The mixture A₂₀B₁₀ in a two-dimensional trap, with Gaussian forces

20 bosons A of mass 3 and ten bosons B of mass 1 move in ℝ², each with p²/2m + ½mx² (ħ = ω = 1). A pair at distance r has V = 0.1 exp(−r²/4) for AA, V = 0.4 exp(−r²/4) for AB and V = −0.2 exp(−r²/4) for BB. E is the ground-state energy.

Bounds, including those on the pairs' levels, are rounded outwards (lower ones down, upper ones up). The gap and percentages come from the printed numbers.

The total mass is 60 + 10 = 70. Post's identity makes H − 1 a sum of pair terms ½wp² + ½kr² + V, with k = mm′/70 and w = (m + m′)²/(70mm′). Bazley's projection certifies their levels.
pair | number | k | w | √(wk) | first order | level ≥
AA | 190 | 9/70 | 2/35 | 0.08571 | 0.0857 + 0.0857 | 0.1704
AB | 200 | 3/70 | 8/105 | 0.05714 | 0.0571 + 0.3000 | 0.2632
BB | 45 | 1/70 | 2/35 | 0.02857 | 0.0286 − 0.1333 | −0.1254
So E ≥ 1 + 190 × 0.1704 + 200 × 0.2632 − 45 × 0.1254 = 80.3730.

The internal kinetic energy of A₂₀ and B₁₀ can be reshared, since any normalized mix of pᵢ − P/N, pⱼ − P′/N′ and two species' relative momentum is conjugate to r, with P and P′ their total momenta. A share s from N bosons of total mass M gives like pairs w = 4s/M, and n unlike pairs √w = Σ√(s(N − 1)²/Mn) + √((M + M′)²/70MM′n). A gives 0.89 (was 6/7) to AA and 0.11 (was 1/7) to AB; B gives 0.45 (was 6/7) to AB and 0.55 (was 1/7) to BB (0.30 s to optimize).
pair | w, rounded down | √(wk) | first order | level ≥
AA | 0.89 × 1/15 ≥ 0.059333 | 0.08734 | 0.0873 + 0.0855 | 0.1718
AB | [√(0.11 × 361/12000) + √(0.45 × 81/2000) + √(7/12000)]² ≥ 0.046949 | 0.04486 | 0.0449 + 0.3170 | 0.2544
BB | 0.55 × 2/5 ≥ 0.22000 | 0.05606 | 0.0561 − 0.1010 | −0.0648
Now E ≥ 1 + 190 × 0.1718 + 200 × 0.2544 − 45 × 0.0648 = 81.6060.

From above take exp(−½Σar²), with a = 0.12 for AA, 0.0017 for AB and 0.066 for BB. A pair has ⟨r²⟩ = R and ⟨exp(−r²/4)⟩ = (1 + R/4)^(−1), where R is its resistance in a network of conductances a. Modes within A have stiffness 20 × 0.12 + 10 × 0.0017 = 2.417 and within B have stiffness 20 × 0.0017 + 10 × 0.066 = 0.694. Energies are rounded up.
pair | R | (1/2)a(1/m + 1/m′) | (1/2)kR | ⟨V⟩ | all such pairs
AA | 2/2.417 ≈ 0.8275 | 0.0400 | 0.0532 | 0.0829 | 33.4590
AB | (19/20)/2.417 + (9/10)/0.694 + 1/0.3400 ≈ 4.631 | 0.0012 | 0.0993 | 0.1854 | 57.1800
BB | 2/0.694 ≈ 2.882 | 0.0660 | 0.0206 | −0.1162 | −1.3320
With the centre of mass, E ≤ 90.3070.

So 81.6060 ≤ E ≤ 90.3070. The gap 8.7010 is 15% of the trial state's Σ|⟨V⟩| = 58.1, and resharing closed 12% of Post's. Gaussians of the unrounded widths overshoot the reshared levels by totals of 0.0289 for AA, 7.0738 for AB and 0.3316 for BB, leaving 1.2667 for the trial state's extra kinetic energy and rounding. Repulsion wins, as E is above the free 30.

Changing only AB gives:
V for AB | A's share to AB | Post | reshared | upper
−0.4 exp(−r²/4) | 0.5 | −26.607 | −24.922 | −24.859
0.2 exp(−r²/4) | 0.045 | 65.293 | 67.402 | 68.664
0.8 exp(−r²/4) | 0.18 | 94.673 | 95.447 | 120.932